H₄³⁺ as an irregular planar cluster: a lower bound from the local energy of a combination of Slater functions

An electron moves around these fixed nuclei, with positions (x, y, z) in bohr:
  1: charge 1 at (−0.3, 1.2, 0)
  2: charge 1 at (0.3, −1.2, 0)
  3: charge 1 at (1.7, 0.2, 0)
  4: charge 1 at (−1.7, −0.2, 0)
E is the ground-state energy. In atomic units, without the constant repulsion between the nuclei, H = −∇²/2 + V, where V is the sum over the nuclei of −(charge)/(distance from the nucleus). Write Δ for ∇².
A variational calculation with many Gaussians gives E ≈ −2.0889 (computed). The task is to prove a lower bound without a basis set.

Terms that are alike share a coefficient, and are written as sums:
  Σ is over all the nuclei
  Σ_A is over nuclei 1 and 2
  Σ_B is over nuclei 3 and 4
  Σ_K is over the pairs (1, 4) and (2, 3), 2.0 apart
  Σ_L is over the pairs (1, 3) and (2, 4), 2.2 apart
  Σ_M is over the pair (1, 2), 2.5 apart
  Σ_T is over the triples (1, 2, 3) and (2, 1, 4)
Inside a sum, a, b and d are the electron's distances from the first, second and third nucleus. So |∇a| = 1 and Δa = 2/a, and c = ∇a·∇b is the cosine of the angle between the directions to the two nuclei. Also r² = x² + y² + z².

For a positive function P, which may have cusps but no kink across a surface, the local energy of φ = P is
  W = Hφ/φ = V − ΔP/(2P).
For any state ψ, integration by parts gives ⟨ψ|H − W|ψ⟩ = ∫|∇ψ − ψ∇φ/φ|²/2 ≥ 0, so E ≥ inf W (Barta's inequality). If P is a linear combination of fixed functions, W ≥ a given bound is one linear constraint on the coefficients for each point, so the best bound comes from linear programs, and needs no integrals. Only a few constraints are active. Adding a multiple of f to P changes W at the rate ((V − W)f − Δf/2)/P. The sum of these rates, weighted by the active constraints' Lagrange multipliers, is the rate at which the best bound starts to change, so it gives the coefficient's sign. The exception is an f that outgrows P far away, as a negative coefficient would then make P negative. Limits are for ε → 0⁺. Where W diverges, the constraint is that its leading coefficient is not negative, and the rates are those of that coefficient. The rates use the printed coefficients. Multipliers and optimized values are only computed. The multipliers add up to 1, apart from those where W diverges, and negligible ones are left out. “Proved” means that P > 0 and W ≥ the bound were verified for all configurations by interval arithmetic on boxes, with 1/r as a coordinate far away, and with each pole bounded through its coefficient. Proved bounds are rounded down, and the gaps and their percentages come from the bounds and E as printed.

Far away, W tends to −k²/2 if P falls off as exp(−kr), so the bound can only approach E if k ≤ √(−2E) ≈ 2.04. Start with equal orbitals on all the nuclei, P = Σ(exp(−1.9a)). At a nucleus, W has a pole with coefficient 1.9/P minus the charge. For one nucleus of each kind:
  nucleus 1: P ≈ 1.047, coefficient 0.815
  nucleus 3: P ≈ 1.039, coefficient 0.829
No pole is negative, and E ≥ −3.18 is proved, which leaves a gap of 1.1 to the computed E. W is lowest at (0, 0, 0), 1.2 from nuclei 1 and 2, which is constraint (1).

Each new term comes from a scan of simple ones, with exponents and constants sized from the variational calculation. Every candidate in turn is added, with all the coefficients roughly optimized, and is set aside if that fails or makes them very large. One of the rest is picked by how close its bound comes to the computed E, with a penalty for a long formula. The other candidates shown are sampled afterwards, favouring those that gain, but leaving out any that beat it or nearly tie. Pairs of the candidates shown are tried too, though some may be skipped. A pair is kept only if it looks clearly better than those tried that include the term picked and have no tiny coefficient. The search also tries dropping a term that it added earlier. These tries are reported only when they are adopted.

Round 1. About 100 candidates are tried for a term βf, including these:
  f = Σ_K(ab exp(−1.5a − 1.5b)), Δf = Σ_K((2a/b + 2b/a − 6a − 6b + 2c + 4.5ab − 3ac − 3bc + 4.5abc) exp(−1.5a − 1.5b)).
  f = Σ_A(exp(−1.9a)), Δf = Σ_A((3.61 − 3.8/a) exp(−1.9a)).
  f = Σ_K(a² exp(−1.9b)), Δf = Σ_K((6 − 3.8a²/b + 3.61a² − 7.6ac) exp(−1.9b)). It outgrows P far away, so β ≥ 0.
  f = Σ_T(exp(−0.64a − 0.64b − 0.64d)).
  f = Σ_A(a² exp(−3a)), Δf = Σ_A((6 − 18a + 9a²) exp(−3a)).
  f = Σ_L((a² − b²) exp(−3a)), Δf = Σ_L((−18a + 6b²/a + 9a² − 9b² + 12bc) exp(−3a)).
  f = z² exp(−1.9√(5 + r²))/(5 + r²), Δf = (2/(5 + r²) − 13.3z²/((5 + r²)√(5 + r²)) − 14z²/(5 + r²)² + 3.61r²z²/(5 + r²)² + 9.5r²z²/((5 + r²)²√(5 + r²)) + 8r²z²/(5 + r²)³) exp(−1.9√(5 + r²)).
With all the coefficients optimized again:
  f | rate at (1) | best β | bound
  Σ_K(ab exp(−1.5a − 1.5b)) | 0.24 | 4.1 | −2.65
  Σ_A(exp(−1.9a)) | 0.087 | 1.1 | −3.14
  Σ_K(a² exp(−1.9b)) | −0.83 | no gain (meaning under about 1% of what is left to gain)
  Σ_T(exp(−0.64a − 0.64b − 0.64d)) | 0.82 | 8.7 | −2.36
  Σ_A(a² exp(−3a)) | 0.34 | 2.9 | −2.83
  Σ_L((a² − b²) exp(−3a)) | 2.0 | 0.085 | −3.02
  z² exp(−1.9√(5 + r²))/(5 + r²) | −0.011 | −3.9 | −3.14
Keep Σ_T(exp(−0.64a − 0.64b − 0.64d)), so that P = Σ(exp(−1.9a)) + β Σ_T(exp(−0.64a − 0.64b − 0.64d)).
With β = 9, E ≥ −2.36 is proved, which leaves a gap of 0.27.
At the optimum, the active constraint is:
  (1) (1.5, −1.6, 0), 1.3 from nucleus 2: multiplier 1

Round 2. About 100 candidates are tried for a term γf, including these:
  f = Σ_B(exp(−1.9a)), Δf = Σ_B((3.61 − 3.8/a) exp(−1.9a)).
  f = Σ_T((a + b + d) exp(−0.64a − 0.64b − 0.64d)).
  f = Σ_A(a exp(−6a)), Δf = Σ_A((2/a − 24 + 36a) exp(−6a)).
  f = x² exp(−3√(5 + r²)), Δf = (2 + 9r²x²/(5 + r²) + 3r²x²/((5 + r²)√(5 + r²)) − 21x²/√(5 + r²)) exp(−3√(5 + r²)).
With all the coefficients optimized again:
  f | rate at (1) | best γ | bound
  Σ_B(exp(−1.9a)) | −0.036 | −0.61 | −2.334
  Σ_T((a + b + d) exp(−0.64a − 0.64b − 0.64d)) | 0.19 | 1.3 | −2.224
  Σ_A(a exp(−6a)) | −0.017 | −1.3 | −2.341
  x² exp(−3√(5 + r²)) | 0.00051 | 29 | −2.340
Keep Σ_T((a + b + d) exp(−0.64a − 0.64b − 0.64d)), so that P = Σ(exp(−1.9a)) + β Σ_T(exp(−0.64a − 0.64b − 0.64d)) + γ Σ_T((a + b + d) exp(−0.64a − 0.64b − 0.64d)).
With γ = 1.3 and β = 4, E ≥ −2.225 is proved, which leaves a gap of 0.14.
At the optimum, the active constraint is:
  (1) (−0.96, 1.06, 0), 0.67 from nucleus 1: multiplier 1

Round 3. So far k = 1.9. Try other values in P = Σ(exp(−ka)) + β Σ_T(exp(−ka/3 − kb/3 − kd/3)) + γ Σ_T((a + b + d) exp(−ka/3 − kb/3 − kd/3)), with k/3 rounded up to two digits, optimizing the coefficients for each:
  k = 1.4: −2.326
  k = 1.6: −2.212
  k = 1.7: −2.218
  k = 1.9: −2.224
  k = 2: −2.226
Keep k = 1.6, so that P = Σ(exp(−1.6a)) + β Σ_T(exp(−0.54a − 0.54b − 0.54d)) + γ Σ_T((a + b + d) exp(−0.54a − 0.54b − 0.54d)).
With γ = −0.06 and β = 5, E ≥ −2.216 is proved, which leaves a gap of 0.13.
At the optimum, the active constraint is:
  (1) (−0.94, 1.02, 0), 0.66 from nucleus 1: multiplier 1

Round 4. About 100 candidates are tried for a term δf, including these:
  f = Σ_L(exp(−0.8a − 0.8b)), Δf = Σ_L((−1.6/a − 1.6/b + 1.28(1 + c)) exp(−0.8a − 0.8b)).
  f = Σ_L((a² − b²) exp(−3a)).
  f = Σ_K(exp(−1.28a − 0.32b)), Δf = Σ_K((−2.56/a − 0.64/b + 0.1024(17 + 8c)) exp(−1.28a − 0.32b)).
  f = Σ_L(exp(−1.6b)/(3 + a)), Δf = Σ_L((−3.2/(b(3 + a)) + 2.56/(3 + a) − 2/(a(3 + a)²) + 3.2c/(3 + a)² + 2/(3 + a)³) exp(−1.6b)).
  f = Σ_L((a² − b²) exp(−6a)), Δf = Σ_L((−36a + 12b²/a + 36a² − 36b² + 24bc) exp(−6a)).
  f = Σ_B(exp(−1.6a)/(3 + a)), Δf = Σ_B((−3.2/(a(3 + a)) + 2.56/(3 + a) − 2/(a(3 + a)²) + 3.2/(3 + a)² + 2/(3 + a)³) exp(−1.6a)).
One more from the sample is left out, because its weighted sum of rates is unreliable.
With all the coefficients optimized again:
  f | rate at (1) | best δ | bound
  Σ_L(exp(−0.8a − 0.8b)) | −0.059 | −0.30 | −2.196
  Σ_L((a² − b²) exp(−3a)) | −0.61 | −0.013 | −2.206
  Σ_K(exp(−1.28a − 0.32b)) | 0.20 | 0.24 | −2.175
  Σ_L(exp(−1.6b)/(3 + a)) | −0.022 | −0.85 | −2.195
  Σ_L((a² − b²) exp(−6a)) | 0.89 | 0.0046 | −2.209
  Σ_B(exp(−1.6a)/(3 + a)) | −0.029 | −0.59 | −2.197
Keep Σ_K(exp(−1.28a − 0.32b)), so that P = Σ(exp(−1.6a)) + β Σ_T(exp(−0.54a − 0.54b − 0.54d)) + γ Σ_T((a + b + d) exp(−0.54a − 0.54b − 0.54d)) + δ Σ_K(exp(−1.28a − 0.32b)).
With δ = 0.3, γ = −0.07 and β = 6, E ≥ −2.177 is proved, which leaves a gap of 0.088.

Round 5. About 100 candidates are tried for a term ηf, including these:
  f = Σ_B(exp(−3a)), Δf = Σ_B((9 − 6/a) exp(−3a)).
  f = Σ_L(exp(−0.8a − 1.6b)), Δf = Σ_L((−1.6/a − 3.2/b + 3.2 + 2.56c) exp(−0.8a − 1.6b)).
  f = z² exp(−1.6√(2 + r²))/(2 + r²), Δf = (2/(2 + r²) − 11.2z²/((2 + r²)√(2 + r²)) − 14z²/(2 + r²)² + 2.56r²z²/(2 + r²)² + 8r²z²/((2 + r²)²√(2 + r²)) + 8r²z²/(2 + r²)³) exp(−1.6√(2 + r²)).
  f = Σ_M((a − b)² exp(−0.8a − 0.8b)), Δf = Σ_M((4(a − b)/a − 1.6(a − b)²/a − 4(a − b)/b − 1.6(a − b)²/b + 4(1 − c) + 1.28(1 + c)(a − b)²) exp(−0.8a − 0.8b)).
  f = exp(−3√(5 + r²)), Δf = (9r²/(5 + r²) + 3r²/((5 + r²)√(5 + r²)) − 9/√(5 + r²)) exp(−3√(5 + r²)).
  f = Σ_M((a² − b²) exp(−6a) + (b² − a²) exp(−6b)), Δf = Σ_M((−36a + 12b²/a + 36a² − 36b² + 24bc) exp(−6a) + (12a²/b − 36b − 36a² + 24ac + 36b²) exp(−6b)).
With all the coefficients optimized again:
  f | best η | bound
  Σ_B(exp(−3a)) | −0.079 | −2.171
  Σ_L(exp(−0.8a − 1.6b)) | no gain
  z² exp(−1.6√(2 + r²))/(2 + r²) | −1.4 | −2.166
  Σ_M((a − b)² exp(−0.8a − 0.8b)) | no gain
  exp(−3√(5 + r²)) | −120 | −2.159
  Σ_M((a² − b²) exp(−6a) + (b² − a²) exp(−6b)) | 0.0032 | −2.174
Keep exp(−3√(5 + r²)), so that P = Σ(exp(−1.6a)) + β Σ_T(exp(−0.54a − 0.54b − 0.54d)) + γ Σ_T((a + b + d) exp(−0.54a − 0.54b − 0.54d)) + δ Σ_K(exp(−1.28a − 0.32b)) + η exp(−3√(5 + r²)).
With η = −120, δ = 0.3, γ = −0.07 and β = 6.3, E ≥ −2.16 is proved, which leaves a gap of 0.071.
At the optimum, the active constraints are:
  (1) (0.34, 1.28, 0.04), 0.65 from nucleus 1: multiplier 0.81
  (2) (0, 0, 0.6), 1.4 from nuclei 1 and 2: multiplier 0.12
  (3) (1.1, −0.9, 0), 0.85 from nucleus 2: multiplier 0.07

Round 6. About 100 candidates are tried for a term ζf, including these:
  f = x² exp(−1.6√(2 + r²))/(2 + r²), Δf = (2/(2 + r²) − 11.2x²/((2 + r²)√(2 + r²)) − 14x²/(2 + r²)² + 2.56r²x²/(2 + r²)² + 8r²x²/((2 + r²)²√(2 + r²)) + 8r²x²/(2 + r²)³) exp(−1.6√(2 + r²)).
  f = x² exp(−1.6√(5 + r²))/(5 + r²), Δf = (2/(5 + r²) − 11.2x²/((5 + r²)√(5 + r²)) − 14x²/(5 + r²)² + 2.56r²x²/(5 + r²)² + 8r²x²/((5 + r²)²√(5 + r²)) + 8r²x²/(5 + r²)³) exp(−1.6√(5 + r²)).
  f = Σ_K(b² exp(−1.6a)), Δf = Σ_K((6 − 3.2b²/a + 2.56b² − 6.4bc) exp(−1.6a)). It outgrows P far away, so ζ ≥ 0.
  f = Σ_L((b − a) exp(−1.6b)), Δf = Σ_L((−2/a + 2/b − 6.4 + 3.2a/b − 2.56a + 2.56b + 3.2c) exp(−1.6b)).
  f = Σ_B(a exp(−3a)), Δf = Σ_B((2/a − 12 + 9a) exp(−3a)).
With all the coefficients optimized again:
  f | rates at (1), (2), (3) | weighted sum | best ζ | bound
  x² exp(−1.6√(2 + r²))/(2 + r²) | −0.0079, −0.028, 0.011 | −0.0090 | −0.92 | −2.154
  x² exp(−1.6√(5 + r²))/(5 + r²) | −0.0016, −0.0036, 0.0017 | −0.0016 | −5.5 | −2.154
  Σ_K(b² exp(−1.6a)) | 2.0, −0.56, −1.4 | 1.5 | 0.013 | −2.147
  Σ_L((b − a) exp(−1.6b)) | 0.14, 0.12, 0.13 | 0.14 | 0.026 | −2.156
  Σ_B(a exp(−3a)) | −0.021, −0.023, −0.025 | −0.022 | −0.066 | −2.157
Keep Σ_K(b² exp(−1.6a)), so that P = Σ(exp(−1.6a)) + β Σ_T(exp(−0.54a − 0.54b − 0.54d)) + γ Σ_T((a + b + d) exp(−0.54a − 0.54b − 0.54d)) + δ Σ_K(exp(−1.28a − 0.32b)) + η exp(−3√(5 + r²)) + ζ Σ_K(b² exp(−1.6a)).
With ζ = 0.013, η = −150, δ = 0.7, γ = −0.3 and β = 8.5, E ≥ −2.148 is proved, which leaves a gap of 0.059.
At the optimum, the active constraints are:
  (1) (0.04, −1.01, 0.75), 0.82 from nucleus 2: multiplier 0.72
  (2) (−1.6, 0.3, 0), 0.51 from nucleus 4: multiplier 0.23
  (3) (0, 0, 0.8), 1.5 from nuclei 1 and 2: multiplier 0.05

Round 7. About 100 candidates are tried for a term κf, including these:
  f = exp(−3√(2 + r²)), Δf = (9r²/(2 + r²) + 3r²/((2 + r²)√(2 + r²)) − 9/√(2 + r²)) exp(−3√(2 + r²)).
  f = Σ_K(exp(−1.6b)/(3 + a)), Δf = Σ_K((−3.2/(b(3 + a)) + 2.56/(3 + a) − 2/(a(3 + a)²) + 3.2c/(3 + a)² + 2/(3 + a)³) exp(−1.6b)).
  f = Σ_M(b exp(−1.6a) + a exp(−1.6b)), Δf = Σ_M((2/b − 3.2b/a + 2.56b − 3.2c) exp(−1.6a) + (2/a − 3.2a/b + 2.56a − 3.2c) exp(−1.6b)).
  f = Σ_L((a − b) exp(−1.6a)), Δf = Σ_L((2/a − 2/b − 6.4 + 3.2b/a + 2.56a − 2.56b + 3.2c) exp(−1.6a)).
  f = Σ_L(b² exp(−1.6a)), Δf = Σ_L((6 − 3.2b²/a + 2.56b² − 6.4bc) exp(−1.6a)).
With all the coefficients optimized again:
  f | rates at (1), (2), (3) | weighted sum | best κ | bound
  exp(−3√(2 + r²)) | −0.0011, −0.0023, 0.0068 | −0.00098 | −6.0 | −2.143
  Σ_K(exp(−1.6b)/(3 + a)) | −0.012, 0.073, −0.012 | 0.0076 | 0.28 | −2.146
  Σ_M(b exp(−1.6a) + a exp(−1.6b)) | 0.0012, −0.25, −0.29 | −0.071 | −0.080 | −2.143
  Σ_L((a − b) exp(−1.6a)) | 0.14, 0.13, 0.20 | 0.14 | 0.077 | −2.139
  Σ_L(b² exp(−1.6a)) | −0.55, −0.64, −0.55 | −0.57 | −0.0075 | −2.144
Keep Σ_L((a − b) exp(−1.6a)), so that P = Σ(exp(−1.6a)) + β Σ_T(exp(−0.54a − 0.54b − 0.54d)) + γ Σ_T((a + b + d) exp(−0.54a − 0.54b − 0.54d)) + δ Σ_K(exp(−1.28a − 0.32b)) + η exp(−3√(5 + r²)) + ζ Σ_K(b² exp(−1.6a)) + κ Σ_L((a − b) exp(−1.6a)).
With κ = 0.08, ζ = 0.01, η = −100, δ = 0.9, γ = −0.29 and β = 7.4, E ≥ −2.14 is proved, which leaves a gap of 0.051.

Round 8. About 100 candidates are tried for a term νf, including these:
  f = Σ_K((b² − a²) exp(−3b)), Δf = Σ_K((6a²/b − 18b − 9a² + 12ac + 9b²) exp(−3b)).
  f = Σ_A(exp(−1.6a)/(3 + a)), Δf = Σ_A((−3.2/(a(3 + a)) + 2.56/(3 + a) − 2/(a(3 + a)²) + 3.2/(3 + a)² + 2/(3 + a)³) exp(−1.6a)).
  f = Σ_L(exp(−1.6a − 0.8b)), Δf = Σ_L((−3.2/a − 1.6/b + 3.2 + 2.56c) exp(−1.6a − 0.8b)).
  f = Σ_L((a + b) exp(−0.8a − 0.8b)), Δf = Σ_L((2/a − 1.6(a + b)/a + 2/b − 1.6(a + b)/b − 3.2(1 + c) + 1.28(1 + c)(a + b)) exp(−0.8a − 0.8b)).
  f = Σ_K(exp(−0.32a − 1.28b)), Δf = Σ_K((−0.64/a − 2.56/b + 0.1024(17 + 8c)) exp(−0.32a − 1.28b)).
  f = Σ_K((a + b) exp(−0.8a − 0.8b)), Δf = Σ_K((2/a − 1.6(a + b)/a + 2/b − 1.6(a + b)/b − 3.2(1 + c) + 1.28(1 + c)(a + b)) exp(−0.8a − 0.8b)).
  f = Σ_M(exp(−0.8a − 0.8b)/(a + b)), Δf = Σ_M((−1.6/(a(a + b)) − 1.6/(b(a + b)) + 1.28(1 + c)/(a + b) − 2/(a(a + b)²) − 2/(b(a + b)²) + 3.2(1 + c)/(a + b)² + 4(1 + c)/(a + b)³) exp(−0.8a − 0.8b)).
With all the coefficients optimized again:
  f | best ν | bound
  Σ_K((b² − a²) exp(−3b)) | 0.023 | −2.134
  Σ_A(exp(−1.6a)/(3 + a)) | −0.28 | −2.137
  Σ_L(exp(−1.6a − 0.8b)) | −0.11 | −2.137
  Σ_L((a + b) exp(−0.8a − 0.8b)) | no gain
  Σ_K(exp(−0.32a − 1.28b)) | 0.025 | −2.137
  Σ_K((a + b) exp(−0.8a − 0.8b)) | no gain
  Σ_M(exp(−0.8a − 0.8b)/(a + b)) | −2.8 | −2.128
Keep Σ_M(exp(−0.8a − 0.8b)/(a + b)), so that P = Σ(exp(−1.6a)) + β Σ_T(exp(−0.54a − 0.54b − 0.54d)) + γ Σ_T((a + b + d) exp(−0.54a − 0.54b − 0.54d)) + δ Σ_K(exp(−1.28a − 0.32b)) + η exp(−3√(5 + r²)) + ζ Σ_K(b² exp(−1.6a)) + κ Σ_L((a − b) exp(−1.6a)) + ν Σ_M(exp(−0.8a − 0.8b)/(a + b)).
With ν = −3, κ = 0.12, ζ = 0.02, η = −30, δ = 1.2, γ = −0.39 and β = 7.85, E ≥ −2.13 is proved, which leaves a gap of 0.041.

In all, P = Σ(exp(−1.6a)) + 7.85 Σ_T(exp(−0.54a − 0.54b − 0.54d)) − 0.39 Σ_T((a + b + d) exp(−0.54a − 0.54b − 0.54d)) + 1.2 Σ_K(exp(−1.28a − 0.32b)) − 30 exp(−3√(5 + r²)) + 0.02 Σ_K(b² exp(−1.6a)) + 0.12 Σ_L((a − b) exp(−1.6a)) − 3 Σ_M(exp(−0.8a − 0.8b)/(a + b))
gives E ≥ −2.13. The gap is 2.0% of the binding energy, −E.